Certified bond orders and spin correlations of heptalene in the Hubbard model

The molecule is C₁₂H₁₀, with the SMILES C1=CC=C2C=CC=CC=C2C=C1. Its 12 carbons, numbered in that order, have one π orbital each, and the 13 bonds are 1–2–…–12, 1–12 and 4–10. The Hamiltonian is H = −Σ tᵢⱼhᵢⱼ + U Σ nᵢ↑nᵢ↓, where hᵢⱼ = Σσ (c†ᵢσ cⱼσ + h.c.) hops along a bond. The hopping tᵢⱼ is 0.9 on 4–10, and 1 on the other bonds, with U = 6.

Consider the lowest state of this finite lattice model with 12 π electrons and total spin S = Sᶻ = 0, or the equal mixture if there are several. We bound its expectation values of 10 local operators X, such as h₃₄, n₁↑n₁↓ and S₃·S₄. A bond's order is ⟨hᵢⱼ⟩/2.

Bounds are rounded outwards (lower ones down, upper ones up, after a tiny safety margin that can shift even round values). Ratios and percentages come from the printed numbers.

The Hückel levels are −2.238, −1.732, −1.500, −1.290, −1, 0, 0.283, 0.730, 1, 1.732, 1.898 and 2.117, so 12 free electrons close a shell below a gap of 0.283. Atom by atom, the frontier orbitals are (0.41, 0, −0.41, 0, 0.41, 0, −0.41, 0, 0.41, 0, −0.41, 0) at 0 and (0, 0.41, −0.12, −0.38, −0.12, 0.41, 0, −0.41, 0.12, 0.38, 0.12, −0.41) at 0.283. A Lanczos vector of spin 0 over 853,776 determinants shows that the lowest singlet has ⟨H⟩ ≤ −5.1913, against −3.9165 for the best determinant found, a correlation energy of 1.2748. So that singlet's ⟨X⟩ lies between the least and greatest values over all moments that obey its ceiling on ⟨H⟩, make ⟨A†B⟩ a positive semidefinite matrix, and have ⟨A†Z⟩ = 0 for Z = Σnᵢ − 12 and the total Sᶻ and S⁺. They are also invariant under spin rotations and the four permutations of the atoms that preserve H. A and B run over 1, cᵢσ, nᵢ, nᵢ↑nᵢ↓, cᵢ↑cᵢ↓ and the spins Sᵢ and the families below, together with adjoints, spin-rotated images and i ↔ j.

level | added | moments | ⟨H⟩ ≥ | room under the ceiling | room/correlation energy | seconds for all X
1 | nᵢ↓cᵢ↑ on the 12 atoms | 202 | −6.6904 | 1.4991 | 118% | 1.9
2 | Sᶻᵢcⱼ↑ + S⁻ᵢcⱼ↓ on the 13 bonds; Sᶻᵢcₖ↑ + S⁻ᵢcₖ↓ on the 16 pairs i, k two bonds apart | 864 | −5.6580 | 0.4667 | 37% | 27
3 | c†ᵢσ cⱼσ′ and cᵢσ cⱼσ′ on the 13 bonds; Sᵢ×Sⱼ on the 13 bonds; nᵢcⱼ↑ on the 13 bonds; three-site density matrices, ρ ⪰ 0 on the 16 connected triples | 1789 | −5.5916 | 0.4003 | 31% | 120
4 | stationarity conditions, ⟨[H, A†B]⟩ = 0, true of any eigenstate, for A and B of the form cᵢ↑ or nᵢ↓cᵢ↑ | 1826 | −5.5891 | 0.3978 | 31% | 120

Each end of each interval on ⟨X⟩ has its own verified certificate.

X | free electrons | level 1 | level 2 | level 3 | level 4 | symmetry-averaged trial state
h₁₂ | 1.239 | [0.13, 1.35] | [0.40, 1.13] | [0.434, 1.102] | [0.538, 0.932] | 0.771
h₂₃ | 1.336 | [0.10, 1.54] | [0.42, 1.23] | [0.450, 1.186] | [0.556, 1.041] | 0.756
h₃₄ | 1.092 | [0.08, 1.33] | [0.35, 1.12] | [0.386, 1.089] | [0.453, 0.926] | 0.785
h₄,₁₀ | 0.950 | [−0.83, 1.80] | [−0.24, 1.35] | [−0.166, 1.304] | [−0.033, 1.077] | 0.293
h₃₄ − h₄,₁₀ | 0.142 | [−1.50, 1.75] | [−0.85, 1.14] | [−0.778, 1.054] | [−0.569, 0.862] | 0.492
n₁↑n₁↓ | 0.315 | [−0.01, 0.32] | [0.003, 0.180] | [0.005, 0.167] | [0.037, 0.113] | 0.058
n₄↑n₄↓ | 0.186 | [−0.01, 0.33] | [0.007, 0.198] | [0.011, 0.186] | [0.045, 0.136] | 0.068
S₃·S₄ | −0.112 | [−0.74, 0.74] | [−0.47, −0.04] | [−0.450, −0.072] | [−0.427, −0.079] | −0.376
S₃·S₅ | −0.016 | [−0.74, 0.74] | [−0.49, 0.23] | [−0.383, 0.221] | [−0.377, 0.212] | 0.148
S₄·S₁₀ | −0.085 | [−0.75, 0.75] | [−0.63, 0.23] | [−0.604, 0.214] | [−0.586, 0.207] | −0.003

Level 2 proves that the interaction lowers ⟨n₁↑n₁↓⟩. Level 4 proves that the interaction lowers ⟨n₄↑n₄↓⟩. No level proves that bond 3–4 has a higher order than 4–10, that the interaction lowers ⟨S₃·S₄⟩ or that the spins on atoms 3 and 5 are ferromagnetically correlated, as in the trial state. Subtracting level 4's intervals of h₃₄ and h₄,₁₀ would give [−0.624, 0.959], 1.11 times as wide as bounding the difference itself. Stationarity narrows the intervals by 2% for S₃·S₅ up to 53% for n₁↑n₁↓.

A worse trial state raises the ceiling. At level 3 the interval for h₄,₁₀ then grows like this:

ceiling raised by | room | interval | width/√room
0 | 0.4003 | [−0.166, 1.304] | 2.3
0.4 | 0.8003 | [−0.441, 1.578] | 2.3
1 | 1.4003 | [−0.761, 1.811] | 2.2
6 | 6.4003 | [−1.994, 2.001] | 1.6

From the first row to the third, the width goes as the room to the power 0.45, near the ½ expected if the least energy at fixed ⟨X⟩ is quadratic in ⟨X⟩.